Casimir bounds for a Heisenberg magnet on an open ladder of five rungs

Site i has spin sᵢ and spin vector Sᵢ (ħ = 1). Enclose the lowest eigenvalue E₀ of
  (a) H = S₁·S₂ + S₁·S₃ + S₂·S₄ + S₃·S₄ + S₃·S₅ + S₄·S₆ + S₅·S₆ + S₅·S₇ + S₆·S₈ + S₇·S₈ + S₇·S₉ + S₈·S₁₀ + S₉·S₁₀, with spin 5/2 on sites 1, 2, 9 and 10; 1/2 on sites 3, 4, 5, 6, 7 and 8
  (b) H = 2S₁·S₂ + 3S₁·S₃ + 3S₂·S₄ + S₃·S₄ + 3S₃·S₅ + 3S₄·S₆ + 3S₅·S₆ + 3S₅·S₇ + 3S₆·S₈ + S₇·S₈ + 3S₇·S₉ + 3S₈·S₁₀ + 2S₉·S₁₀, with all spins 1
  (c) H = 2S₁·S₂ + S₁·S₃ + S₂·S₄ + S₃·S₄ + 2S₃·S₅ + 2S₄·S₆ + 2S₅·S₆ + 2S₅·S₇ + 2S₆·S₈ + S₇·S₈ + S₇·S₉ + S₈·S₁₀ + 2S₉·S₁₀, with all spins 1/2

Bounds are rounded outwards (lower ones down, upper ones up). Percentages come from the rounded numbers as printed.

(a) Giving each term its own lowest eigenvalue, E₀ ≥ −119/4. Larger blocks can do better, and the addition of angular momenta solves some of them.

If the spins of two groups of sites add up to p ≥ q, the scalar product of their spin vectors is at least −q(p + 1). Allowing stars (a site with some of its neighbours), write H as the sum of the left sides in
  S₁·(S₂ + S₃) ≥ −(5/2)·4 = −10
  S₄·(S₂ + S₃ + S₆) ≥ −(1/2)·(9/2) = −9/4
  S₅·(S₃ + S₆ + S₇) ≥ −(1/2)·(5/2) = −5/4
  S₈·(S₆ + S₇ + S₁₀) ≥ −9/4
  S₉·(S₇ + S₁₀) ≥ −10
So E₀ ≥ −103/4 = −25.75. Allowing bipartite blocks (two groups with every bond between them) gains nothing.

For an upper bound, take the state with
  S₁ + S₄ (spin 3) and S₂ + S₃ (spin 3) coupled to spin 0, with scalar product −12
  S₈ + S₉ (spin 3) and S₇ + S₁₀ (spin 3) coupled to spin 0, with scalar product −12
  the singlet S₅·S₆ = −3/4
In a group of sites at its largest spin p, Sᵢ acts as sᵢ/p times the group's spin, and an inner bond gives sᵢsⱼ. A bond between separate factors of the state gives ⟨Sᵢᶻ⟩⟨Sⱼᶻ⟩. This gives ⟨H⟩ = −25/3 − 5/3 − 5/3 − 1/3 − 3/4 − 1/3 − 5/3 − 5/3 − 25/3 = −99/4 = −24.75.

Hence −25.75 ≤ E₀ ≤ −24.75, a gap of 4.0% of the trial energy's depth below the spectrum's mean (at 0).

(b) Term by term, E₀ ≥ −66.

Allowing stars, write H as the sum of the left sides in
  S₁·S₃ ≥ −1·2 = −2
  S₇·S₉ ≥ −2
  2S₂·(S₁ + S₄) ≥ −2·1·3 = −6
  S₃·(S₁ + S₅) ≥ −1·3 = −3
  S₃·(S₁ + S₄ + S₅) ≥ −1·4 = −4
  S₄·(S₂ + S₆) ≥ −3
  S₅·(S₃ + S₆ + S₇) ≥ −4
  2S₆·(S₄ + S₅ + S₈) ≥ −2·1·4 = −8
  S₇·(S₅ + S₉) ≥ −3
  S₇·(S₅ + S₈ + S₉) ≥ −4
  S₈·(S₆ + S₁₀) ≥ −3
  2S₁₀·(S₈ + S₉) ≥ −6
The shared terms add up: 1 + 1 + 1 = 3 for S₁·S₃, S₇·S₉, S₃·S₅, S₅·S₇; 2 + 1 = 3 for S₂·S₄, S₆·S₈; 1 + 2 = 3 for S₄·S₆, S₅·S₆, S₈·S₁₀. So E₀ ≥ −48. Allowing bipartite blocks gains nothing.

For an upper bound, take the state with
  S₂ + S₃ + S₆ (spin 3) and S₁ + S₄ + S₅ (spin 3) coupled to spin 0, with scalar product −12
  S₈ + S₉ (spin 2) and S₇ + S₁₀ (spin 2) coupled to spin 0, with scalar product −6
This gives ⟨H⟩ = 2·(−4/3) + 3·(−4/3) + 3·(−4/3) − 4/3 + 3·(−4/3) + 3·(−4/3) + 3·(−4/3) − 3/2 + 3·(−3/2) + 3·(−3/2) + 2·(−3/2) = −75/2 = −37.5.

Hence −48 ≤ E₀ ≤ −37.5, a gap of 28% of the trial energy's depth below the spectrum's mean (at 0).

(c) Term by term, E₀ ≥ −15.

Allowing stars, write H as the sum of the left sides in
  S₁·S₂ ≥ −(1/2)·(3/2) = −3/4
  S₉·S₁₀ ≥ −3/4
  S₂·(S₁ + S₄) ≥ −(1/2)·2 = −1
  S₃·(S₁ + S₄ + S₅) ≥ −(1/2)·(5/2) = −5/4
  S₅·(S₃ + S₇) ≥ −1
  2S₆·(S₄ + S₅ + S₈) ≥ −2·(1/2)·(5/2) = −5/2
  S₇·(S₅ + S₈ + S₉) ≥ −5/4
  S₁₀·(S₈ + S₉) ≥ −1
Here 1 + 1 = 2 for S₁·S₂, S₉·S₁₀, S₃·S₅, S₅·S₇. So E₀ ≥ −19/2 = −9.5. Allowing bipartite blocks gains nothing.

For an upper bound, take 2a + 2b − c + d, where a = (1,2)(3,4)(5,7)(6,8)(9,10), b = (1,2)(3,5)(4,6)(7,8)(9,10), c = (1,2)(3,8)(4,7)(5,6)(9,10), d = (1,2)(3,5)(4,6)(7,9)(8,10) are products of singlets (↑↓ − ↓↑)/√2. Between two of them, Sᵢ·Sⱼ is −3/4 or 3/4 times the overlap if their bonds link i to j in an odd or even number of steps, and otherwise 0. So
  ⟨a|H|a⟩ = (3/4)(−2 − 1 − 2 − 2 − 2) = −27/4
  ⟨a|b⟩ = 1/4, ⟨a|H|b⟩ = (3/16)(−2 − 1 − 2 − 2 − 2 − 2 − 2 − 1 − 2) = −3
  ⟨a|c⟩ = −1/4, ⟨a|H|c⟩ = (−3/16)(−2 − 1 − 2 − 2 − 2 − 2 − 2 − 1 − 2) = 3
  ⟨a|d⟩ = 1/8, ⟨a|H|d⟩ = (3/32)(−2 − 1 − 2 − 2 − 2 − 2 − 2 − 1 − 1 − 1 − 2) = −27/16
  ⟨b|H|b⟩ = (3/4)(−2 − 2 − 2 − 1 − 2) = −27/4
  ⟨b|c⟩ = −1/4, ⟨b|H|c⟩ = (−3/16)(−2 − 1 − 2 − 2 − 2 − 2 − 2 − 1 − 2) = 3
  ⟨b|d⟩ = 1/2, ⟨b|H|d⟩ = (3/8)(−2 − 2 − 2 − 1 − 1 − 1 − 2) = −33/8
  ⟨c|H|c⟩ = (3/4)(−2 − 2 − 2) = −9/2
  ⟨c|d⟩ = −1/8, ⟨c|H|d⟩ = (−3/32)(−2 − 1 − 2 − 2 − 2 − 2 − 2 − 1 − 1 − 1 − 2) = 27/16
  ⟨d|H|d⟩ = (3/4)(−2 − 2 − 2 − 1 − 1) = −6
and ⟨H⟩ = [4·(−27/4) + 8·(−3) − 4·3 + 4·(−27/16) + 4·(−27/4) − 4·3 + 4·(−33/8) − 9/2 − 2·(27/16) − 6]/[4 + 8·(1/4) − 4·(−1/4) + 4·(1/8) + 4 − 4·(−1/4) + 4·(1/2) + 1 − 2·(−1/8) + 1] = −1113/134 ≤ −8.3059.

Hence −9.5 ≤ E₀ ≤ −8.3059, a gap of 14% of the trial energy's depth below the spectrum's mean (at 0). Numerically (uncertified) E₀ ≈ −8.6564, so the lower bound has 71% of the slack.